Casimir inequalities for the spin-3/2 Heisenberg chain of linked isosceles triangles

Each cell n ∈ ℤ has spins aₙ, bₙ and cₙ of length 3/2 (ħ = 1), and

H = Σₙ [4 (aₙ·bₙ + bₙ·cₙ) + 3 aₙ·cₙ − 6 cₙ·aₙ₊₁].

Bound the ground-state energy per cell, e, in exact rationals by adding angular momenta.

Bounds and percentage ranges are rounded outwards (lower ends down, upper ends up), but a fraction's decimal after ≈ is rounded to the nearest. The gap and percentages come from the printed bounds.

Averaged over n, let x = ⟨aₙ·bₙ + bₙ·cₙ⟩/2, y = ⟨aₙ·cₙ⟩ and z = ⟨cₙ·aₙ₊₁⟩, so that e = 8x + 3y − 6z. A block here is two groups of spins, with one coupling inside each and one between them. The pairs in a group of total length A add up to [A(A + 1) − Σs(s + 1)]/2, and groups of lengths A ≥ B have a scalar product in [−B(A + 1), AB]. A block's lowest level, averaged over its images under the lattice's symmetries, is a linear inequality on the means, and a linear program combines these.

Single bonds give x ≥ −15/4, y ≥ −15/4 and z ≤ 9/4, so e ≥ −30 − 45/4 − 27/2 = −219/4 = −54.75.

Blocks of three spins:
- (a₁ + b₁ + c₁)² ≥ 3/4 (spin ½ or more) puts its three pairs' sum at or above (3/4 − 3×15/4)/2, so 2x + y ≥ −21/4 (the last optimum had −45/4).
- With a₁ + c₁ of length 0, 1, 2 or 3, 2 b₁·(a₁ + c₁) + a₁·c₁ is at least 0 − 15/4 = −15/4, −5 − 11/4 = −31/4, −9 − 3/4 = −39/4 or −12 + 9/4 = −39/4, so 4x + y ≥ −39/4 (was −75/4).
Then e = 2(2x + y) + (4x + y) − 6z ≥ −21/2 − 39/4 − 27/2 = −135/4 = −33.75. An optimal point is x = −9/4, y = −3/4, z = 9/4. Such blocks of four, five or six gain nothing in x, y and z alone.

All two-group blocks of up to six among seven consecutive spins (ordered a₁, b₁, c₁, a₂, …), with 12 unknowns, stay at −135/4.

From above, take products of blocks in which two groups at full length are coupled to their least total spin. The projection theorem gives the moments, and a bond between blocks has their product. Periods of 1, 2 and 3 cells were searched.
- Single spins, repeated every cell: point a₁, c₁ up and b₁ down. Then x = −9/4, y = 9/4 and z = 9/4, so e ≤ −99/4 = −24.75.
- Pairs: nothing lower was found.
- Up to five spins, repeated every three cells: couple a₁ + c₁ + a₂ (spin 9/2) with b₁ to total spin 3, pointing up, so that, for example, ⟨a₁·b₁⟩ = −11/4, ⟨aᶻ₁⟩ = 11/8 and ⟨bᶻ₁⟩ = −9/8; likewise c₂ + a₃ + c₃ with b₃, pointing up; point b₂ down. Then x = (−4×11/4 − 2×33/16)/6 = −121/48, y = (2×9/4 + 121/64)/3 = 409/192 and z = (2×9/4 + 121/64)/3 = 409/192, so e ≤ −5099/192 ≈ −26.5573.

Numerically, locally translation-invariant density matrices on 6 spins certify e ≥ −31.019 (0.5 s for the best cluster tried), and a matrix-product state of bond dimension 32 certifies e ≤ −30.708 (3 s). The gap between the rational bounds −135/4 and −5099/192 is 7.19, about 23% of |e| ≈ 30.708. By the numerical bounds, the rational lower bound's own error is 37 to 43% of that gap.

The matrix-product state has x = −2.034, y = −0.562 and z = 2.125 (uncertified). Its excess over −135/4 is the sum of each inequality's slack times its multiplier:

inequality | slack | multiplier | product
2x + y ≥ −21/4 | 0.620 | 2 | 1.240
4x + y ≥ −39/4 | 1.052 | 1 | 1.052
z ≤ 9/4 | 0.125 | 6 | 0.750

These products, from the rounded means, add up to 3.042.